Delsarte–Yudin bounds for 90 particles on the sphere S³ with the logarithmic repulsion −ln r

N = 90 classical particles lie on the unit sphere in ℝ⁴, and r is the chord between two. The energy E sums −ln r over all 4005 pairs, and E₀ is its minimum.

Bounds are rounded outwards (lower ones down, upper ones up). Gaps come from the printed bounds, and shares of the gap are rounded so that they add up.

With t = x·y = 1 − r²/2, a pair has f(t) = −½ ln(2 − 2t). The zonal polynomials of S³ are P₁ = t, P₂ = (4t² − 1)/3, P₃ = 2t³ − t, P₄ = (16t⁴ − 12t² + 1)/5, P₅ = (16t⁵ − 16t³ + 3t)/3, P₆ = (64t⁶ − 80t⁴ + 24t² − 1)/7, P₇ = 16t⁷ − 24t⁵ + 10t³ − t, … By the addition theorem, each structure factor S_k = 1 + (1/45) Σ_pairs P_k(t) is a sum of squares. For h = Σ c_k P_k,
E = 4050 c₀ − 45 h(1) + Σ_pairs (f − h) + 45 Σ_(k≥1) c_k S_k,
so E₀ ≥ 4050 c₀ − 45 h(1) if h ≤ f and c₁, c₂, … ≥ 0.

Where should h touch f? The uniform moments are ⟨t^j⟩ = 0, 1/4, 0, 1/8, 0, 5/64, 0, 7/128, 0, … If S₁ to S_m vanished, a particle's 89 partners would have Σ t^j = 90⟨t^j⟩ − 1 = −1, 43/2, −1, 41/4, −1, 193/32, −1, 251/64, −1, … up to j = m. Rule m, the Gauss or Radau quadrature for these sums, puts w partners at each root t of a polynomial. As f's derivatives are nonnegative, its Hermite interpolant there is an h ≤ f. Each has c_k ≥ 0, and proves E₀ ≥ 45 Σ w f. The last column is the rule's own 1 + Σ w P_(m+1)(t), which no real configuration can make negative. All entries are calculated from the unrounded t and w.
m | polynomial | t (w) | f(t) | lower bound | S_(m+1)
1 | 89t + 1 | −0.011 (89) | −0.3522 | −1411 | −29
2 | (t + 1)(176t − 41) | −1 (17.63), 0.233 (71.37) | −0.6931, −0.2140 | −1238 | −31
3 | 170t² + 6t − 41 | −0.509 (43.92), 0.474 (45.08) | −0.5523, −0.02557 | −1143.5 | −16
4 | (t + 1)(246t² − 70t − 41) | −1 (6.22), −0.290 (48.98), 0.575 (33.8) | −0.6931, −0.4739, 0.08080 | −1115.6 | −17
5 | 76t³ + 6t² − 36t − 1 | −0.715 (21.61), −0.028 (43.79), 0.664 (23.6) | −0.6164, −0.3602, 0.1989 | −1098.1 | −10
6 | (t + 1)(112t³ − 30t² − 42t + 5) | −1 (2.84), −0.554 (28.56), 0.114 (38.89), 0.708 (18.7) | −0.6931, −0.5670, −0.2862, 0.2695 | −1091.62 | −10
7 | 96t⁴ + 16t³ − 66t² − 6t + 5 | −0.818 (11.57), −0.342 (30.69), 1/4 (32), 0.744 (14.74) | −0.6455, −0.4937, −0.2027, 0.3346 | −1087.84 | −5.8
8 | (t + 1)(400t⁴ − 64t³ − 240t² + 24t + 15) | −1 (1.47), −0.705 (16.63), −0.217 (30.23), 0.322 (27.75), 0.760 (12.92) | −0.6931, −0.6133, −0.4449, −0.1522, 0.3672 | −1086.583 | −4.3
9 | 560t⁵ + 240t⁴ − 464t³ − 144t² + 69t + 9 | −0.885 (6.02), −0.566 (18.94), −0.114 (27.62), 0.368 (24.44), 0.768 (11.98) | −0.6635, −0.5707, −0.4004, −0.1175, 0.3840 | −1086.134 | 0.23
At m = 10 the rule needs w = −0.26 at t = −1. Rule 9 has S₁₁ = 8.8, S₁₂ = 2.2, S₁₃ = −4.8, S₁₄ = 0.92, S₁₅ = 0.87.

For an explicit h of degree 7, round the nodes to −0.8, −0.8, −0.35, −0.35, 0.25, 0.25, 0.75, 0.75 (doubled where h is tangent). Calculated unrounded and shown to 5 decimals, f's divided differences are
order 0: −0.64047, −0.64047, −0.49663, −0.49663, −0.20273, −0.20273, 0.34657, 0.34657
order 1: 0.27778, 0.31965, 0.37037, 0.48982, 0.66667, 1.09861, 2
order 2: 0.09304, 0.11272, 0.19909, 0.29474, 0.86389, 1.80278
order 3: 0.04373, 0.08225, 0.15942, 0.51741, 1.87777
order 4: 0.03669, 0.07349, 0.32544, 1.23669
order 5: 0.03505, 0.16255, 0.82841
order 6: 0.08226, 0.42959
order 7: 0.22408
h = −0.64047 + 0.27778(t + 0.8) + 0.09304(t + 0.8)² + 0.04373(t + 0.8)²(t + 0.35) + 0.03669(t + 0.8)²(t + 0.35)² + 0.03505(t + 0.8)²(t + 0.35)²(t − 0.25) + 0.08226(t + 0.8)²(t + 0.35)²(t − 0.25)² + 0.22408(t + 0.8)²(t + 0.35)²(t − 0.25)²(t − 0.75)
= −0.34713 + 0.50086t + 0.2645t² + 0.1589t³ + 0.00593t⁴ + 0.05874t⁵ + 0.31755t⁶ + 0.22408t⁷
= −0.25546 + 0.64768 P₁ + 0.33568 P₂ + 0.20686 P₃ + 0.12589 P₄ + 0.07404 P₅ + 0.03473 P₆ + 0.01401 P₇.
Here f − h = (t + 0.8)²(t + 0.35)²(t − 0.25)²(t − 0.75)² f⁽⁸⁾(ξ)/40320 ≥ 0, h(1) = 1.18343 and E₀ ≥ −1087.9.

Rule 9 violates S₁₃ ≥ 0. Linear programs go further, with h ≤ f proved in interval arithmetic.
degree | k > 9 held at S_k ≈ 0 | nearest shells t (w) with w ≥ 0.01, uncertified | lower bound | next S_k ≤ −0.002 (k ≤ 28) | seconds
13 | 13 | −0.044 (22.23), 0.382 (22.91), 0.77 (11.77) | −1086.069 | S₁₄ = −2.6 | 0.1
14 | 13, 14 | 0.016 (16.31), 0.389 (22.04), 0.77 (11.71) | −1086.057 | S₁₅ = −3.2 | 0.1
15 | 13, 14, 15 | 0.169 (12.13), 0.416 (18.01), 0.772 (11.47) | −1086.005 | S₁₆ = −0.66 | 0.1
16 | 13, 14, 15, 16 | 0.192 (12.13), 0.421 (17.13), 0.772 (11.45) | −1086.004 | S₁₇ = −0.55 | 0.1
28 | 13, 14, 15, 16, 17, 25, 26 | 0.234 (11.41), 0.429 (15.62), 0.772 (11.42) | −1085.998 | – | 0.2

The best of 896 numerical descents has, numerically, 47 kinds of site, with t from −0.957 to 0.823. Its verified energy gives −1085.998 ≤ E₀ ≤ −1085.720. Random positions average −1001.25, so the correlation energy (the amount that the upper bound saves) is 84.47. Relative to the correlation energy, the gap is 385% at degree 1, 180% at 2, 68% at 3, 35% at 4, 15% at 5, 7.0% at 6, 2.5% at 7, 1.0% at 8, 0.49% at 9, 0.41% at 13, 0.40% at 14, 0.34% at 15, 0.34% at 16 and 0.33% at 28.

Of the remaining gap of 0.278, Σ (f − h) supplies 45.7% (all shares are uncertified, and from unrounded values). Here the trial's pairs are assigned to the relaxed optimum's nearest shell in t, for the first 7 of 9:
r | partners, relaxed | partners, trial | share of gap
0.675 | 11.4 | 11.78 | 41.0%
1.069 | 15.6 | 16.51 | 1.9%
1.238 | 11.4 | 10.47 | 0.1%
1.415 | 5.88 | 6.38 | under 0.1%
1.526 | 18.7 | 17.4 | under 0.1%
1.652 | 3.34 | 4.47 | under 0.1%
1.743 | 9.82 | 9.56 | under 0.1%
The S_k supply 54.3%, with 14.2% from those that the next table leaves out. Forbidding P_k at degree 28 adds the last column to the relative gap. A 0 means zero within the solvers' tolerance.
k | c_k | relaxed S_k | trial S_k | share of gap | loss
1 | 0.652 | 0 | 0 | 0% | 1400%
2 | 0.345 | 0 | 3.1×10⁻⁶ | under 0.1% | 321%
7 | 0.0285 | 0 | 0.0080 | 3.7% | 5.8%
8 | 0.0122 | 0 | 0.055 | 10.9% | 1.8%
9 | 0.00412 | 0 | 0.32 | 21.1% | 0.43%
10 | 0 | 2.0 | 2.3 | 0% | 0
11 | 0 | 5.6 | 4.6 | 0% | 0
12 | 0 | 0.86 | 0.76 | 0% | 0
17 | 0.000251 | 0 | 1.1 | 4.4% | 0.0021%

No slack term can exceed the gap, so a ground state has every r ≥ 0.25 (by interval bounds on the last f − h; the trial's least is 0.594) and S₁ ≤ 0.278/(45c₁) ≤ 0.0095, or |Σx| ≤ 0.93.